Sums of squares for the gap of a qubit chain with a matrix-product ground state

On an infinite chain with the states |0⟩, |1⟩, Ω has amplitudes ⋯A(s₁)A(s₂)⋯, where
A(0) = [[1,−1], [1,0]]
A(1) = [[1,0], [1,−1]]
In H = Σhᵢ, each h projects 3 adjacent sites on the kernel of their density matrix in Ω. Bound the bulk gap Δ.

All bounds are rounded outwards (lower ones down, upper ones up). The percentage after “at least” comes from the printed bounds, and is rounded down.

The entries of A(s₁)A(s₂)A(s₃) give the 3-site states that occur in Ω:
(1,1): −|000⟩ − |001⟩ + |010⟩ + |011⟩ + |110⟩ + |111⟩
(1,2): |001⟩ − |011⟩ − |100⟩ + |101⟩ − |110⟩
(2,1): |010⟩ + |011⟩ − |100⟩ − |101⟩ + |110⟩ + |111⟩
(2,2): −|000⟩ + |001⟩ − |010⟩ + |101⟩ − |111⟩
They span 4 of 8 dimensions. Products of length 2 span all 2×2 matrices and 3 sites have exactly 4 zero-energy states. So on any longer stretch those differ only by their end indices, and Ω is the infinite chain's only one. The range of h, split into the parts P that it does not mix, is the orthogonal complement, spanned by these orthogonal vectors (squared norms in brackets):
P₁: φ₁ = |011⟩ − |110⟩ (2); φ₂ = 2|000⟩ + |011⟩ + 2|101⟩ + |110⟩ (10)
P₂: φ₃ = |010⟩ − |111⟩ (2); φ₄ = 2|001⟩ + |010⟩ + 2|100⟩ + |111⟩ (10)

The transfer map E(X) = ΣA(s)XA(s)ᵀ is [[2,−1,−1,1], [2,−1,−1,0], [2,−1,−1,0], [2,−1,−1,1]] on X₁₁,X₁₂,X₂₁,X₂₂. From (x + 1)x²(x − 2) = 0 its top eigenvalue is λ = 2, with left eigenvector L = [[2,−1], [−1,2]] and right R = [[2,1], [1,2]]. The next in modulus is −1, so the correlation length is 1.44.

Upper bound. Superpose, with phases zˣ = e^(ikx), the states in which site x has B in place of A, where B(0) = 2e₂₂, B(1) = e₁₂ − e₂₂ in matrix units eᵢⱼ. A term of H feels only the copies with B under it, and each φ contributes:
φ | N = ⟨φ|BAA + zABA + z²AAB⟩ | tr(N†LNR)/‖φ‖²
φ₁ | ze₁₁ + (1−2z−z²)e₁₂ − ze₂₁ + (1−z−z²)e₂₂ | 13 − 4 cos 2k
φ₂ | (2−z)e₁₁ + (−1−2z−z²)e₁₂ + (2−z)e₂₁ + (−1+3z+z²)e₂₂ | 51/5 + (24/5) cos k
φ₃ | ze₁₁ + (−1+z+z²)e₁₂ − ze₂₁ + (−1+2z+z²)e₂₂ | 13 − 4 cos 2k
φ₄ | (2−z)e₁₁ + (−1+3z+z²)e₁₂ + (2−z)e₂₁ + (−1−2z−z²)e₂₂ | 51/5 + (24/5) cos k
The sum 232/5 + (48/5) cos k − 8 cos 2k, over λ³tr(LR) = 48, is the energy per site: 3/5 at k = π. Less their component 1 along Ω, copies 0,1,2,3 sites apart overlap by 4/3, −11/24, 3/16, −3/32, and the Fourier sum of all overlaps is the squared norm per site, 3. So Δ ≤ 1/5. The single mode Σₓe^(ikx)(Oₓ − ⟨O⟩)Ω with O = |0⟩⟨1| and k = π gives 4/5. Optimizing B on 1, 2, 3, 4, 5, 6 sites (4, 8, 16, 32, 64, 128 parameters, 0.1 s) gives Δ ≤ 1/5, 1/5, 1/5, 1/5, 1/5, 1/5 at k = π.

A short certificate, checked exactly, is M = (1/2){h₁,h₂} + (1/2){h₂,h₃} + {h₁,h₃} + (1/5)h₁ + (2/5)h₂ + (1/5)h₃ ≥ 0, with h² = h. The anticommutators have total weight 1 at each distance up to 2, as in H², and farther terms commute and have products ≥ 0. So the translates of M add up to at most H² − (1/5)H, and Δ ≥ 1/5.

Lower bounds. Let εₘ be the least nonzero level of m consecutive terms with open ends. Terms more than 2 apart commute, so their products are ≥ 0, and ‖h‖ ≤ 1. Squaring the block and adding its translates, as Knabe did, then gives Δ ≥ (mεₘ − 2²)/(m − 2), which no length below makes positive. More flexibly, a semidefinite program makes Σᵢⱼhᵢhⱼ/(m − |i − j|) − γΣhᵢ/m + Y⊗1 − 1⊗Y ≥ 0 on the block, where Y acts on the excited states of m − 1 terms, within each class of strings that they connect. Over all translates Y cancels and only distant products are missing, so H² ≥ γH and Δ ≥ γ.
m | largest matrix | εₘ ≥ | unknowns in Y | γ | seconds
3 | 16 | 0.4343 | 42 | 0.199999 | 0.02
4 | 32 | 0.3527 | – | not run | <0.01
5 | 64 | 0.3071 | – | not run | <0.01
6 | 128 | 0.2792 | – | not run | 0.02
7 | 256 | 0.2608 | – | not run | 0.1
8 | 512 | 0.2482 | – | not run | 0.5

What mattered at m = 3. Each version of that inequality is limited by a worst block state (uncertified), whose products at distance 0, 1, … add up to about the best γ, in units of its energy. With Y = 0 it has 25, 50, 25% of its energy on successive terms (averaged over degenerate states), whereas Y forces equal shares.
version | % of its energy in the leading parts of h | products by distance | γ
Y = 0 | P₂: 50, P₁: 50 | 1.000, −0.849, ≈0 | 0.151
full | P₂: 50, P₁: 50 | 1.000, −0.800, ≈0 | 0.199999
The best trial state puts 50, 50% of its energy in P₁, P₂.

So Δ = 1/5 exactly. The level ε₈ exceeds Δ by at least 24%. A ring of 14 sites has gap 0.200 (uncertified).